Bounds on the magnetization curve of the mixed-spin (1, 1/2) Heisenberg antiferromagnet on the two-sublattice hyperhoneycomb lattice, J = (1, 1)

Spins 1 (A sites) and 1/2 (B sites) sit on the infinite hyperhoneycomb lattice (the three-coordinated net (10,3)-b). Its 3D cell has four sites (A1, A2, B1, B2), and B1(0,1,0) is B1 shifted by (0,1,0) cells. Each cell's six bonds form two symmetry classes:
class 1, J₁ = 1: A1–B2, A2–B1 (making dimers)
class 2, J₂ = 1: A1–B1, A1–B1(0,1,0), A2–B2(0,0,−1), A2–B2(1,0,−1) (making chains)
H = Σ J Sᵢ·Sⱼ − h Σ Sᶻᵢ counts each bond once, with ħ = 1. Bound the ground-state energy per site e at every h ≥ 0, and the field h* at which all spins become polarized.

Decimal bounds and ranges are rounded outwards (lower ends down, upper ends up). Gaps come from the rounded bounds.

Let c₁, c₂ be the mean of ⟨S·S⟩ over each class, and m that of ⟨Sᶻ⟩, which by site letter is m = (1/2)m(A) + (1/2)m(B). Then e = (1/2)c₁ + c₂ − hm. A piece with total spin T has Tᶻ ≤ T, so any rising line under its levels, plotted against T, is an operator inequality in Tᶻ. Averaged over the piece's symmetry copies, it holds for these means in any state. S₁, S₂, … are a piece's spins as listed, and a sum of spins shares its letter with its quantum number.

The bond B2–A1 has levels −1, 1/2 at T = 1/2, 3/2, so c₁ ≥ max[−1, (3/2)m(A) + (3/2)m(B) − 7/4].
The bond B1–A1 likewise gives c₂ ≥ max[−1, (3/2)m(A) + (3/2)m(B) − 7/4].
(a) On the three-arm star {B1, A1, A2, A1(0,−1,0)}, K = S₂+S₃+S₄ and T = S₁+K give S₁·K = (1/2)T(T+1) − (1/2)K(K+1) − 3/8. Its lowest level for each T is −1, −3/2, −2, 3/2 at T = 1/2, 3/2, 5/2, 7/2, and Tᶻ averages to 3m(A) + m(B). So
  c₁ + 2c₂ ≥ max[−2, (21/2)m(A) + (7/2)m(B) − 43/4].

Minimizing e under these, with c₁ ≤ 1/2, c₂ ≤ 1/2, |m(A)| ≤ 1 and |m(B)| ≤ 1/2, gives a broken line:
h | optimal c₁, c₂ | optimal m(A), m(B) | e ≥
0 to 9/2 | −2/3, −2/3 | 2/9, 1/2 | −1 − (13/36)h
above 9/2 | 1/2, 1/2 | 1, 1/2 | 3/4 − (3/4)h
As e is concave in h, and its slope is at least −3/4, only the corners need proof, each by a positive combination of the inequalities:
  h = 0: e = (1/2)(c₁ + 2c₂) ≥ −1
  h = 9/2: e = (1/4)(2c₁ − 3m(A) − 3m(B)) + (1/2)(2c₂ − 3m(A) − 3m(B)) ≥ −7/8 − 7/4 = −21/8

Trial states give upper bounds. In the cone state the spins have azimuth 0° at A1, 0° at A2, 180° at B1, 180° at B2 in every cell, and one polar angle θ. So e ≤ −(3/4) sin²θ + (3/4) cos²θ − (3/4)h cos θ, which is least at cos θ = (1/4)h, up to 1.
State 1 has A1 and A2 down and the rest up: c₁ = −1/2, c₂ = −1/2 and m = −1/4, so e ≤ −3/4 + (1/4)h.
State 2 has B1 and B2 down and the rest up: c₁ = −1/2, c₂ = −1/2 and m = 1/4, so e ≤ −3/4 − (1/4)h.
State 3 has all spins up: c₁ = 1/2, c₂ = 1/2 and m = 3/4, so e ≤ 3/4 − (3/4)h.

The pieces are added one at a time below. Gaps are relative to 0.750, the size of the trial energy at h = 0. The last column is what the inequalities allow once e is at most the trial energy, before that is rounded.
h | e ≥ from bonds | with (a) | e ≤ | gap | m over its saturated value
0 | −1.500 | −1.000 | −0.750 (state 1) | 33% | ≤ 0.56
1 | −1.750 | −1.362 | −1.000 (state 2) | 48% | ≤ 0.62
2 | −2.000 | −1.723 | −1.250 (state 2) | 63% | 0.16 to 0.74
3 | −2.250 | −2.084 | −1.593 (cone) | 65% | 0.26 to 0.92
4 | −2.500 | −2.445 | −2.250 (state 3) | 26% | 0.41 to 1.00

Above h = 9/2 the lower bound equals the polarized state's energy, so h* ≤ 9/2 = 4.5. The cone is lower than that state up to h = 4. Small tilts εu, with u = −1, −1, 2, 2 on A1, A2, B1, B2, do better. As Σ(uᵢ − uⱼ)² is 18 and 36 by class, they change a cell's energy by ε²/2 times hΣSᵢuᵢ² − ΣJSᵢSⱼ(uᵢ − uⱼ)² = 6h − 27, which is negative for h < 9/2. So h* = 9/2 exactly.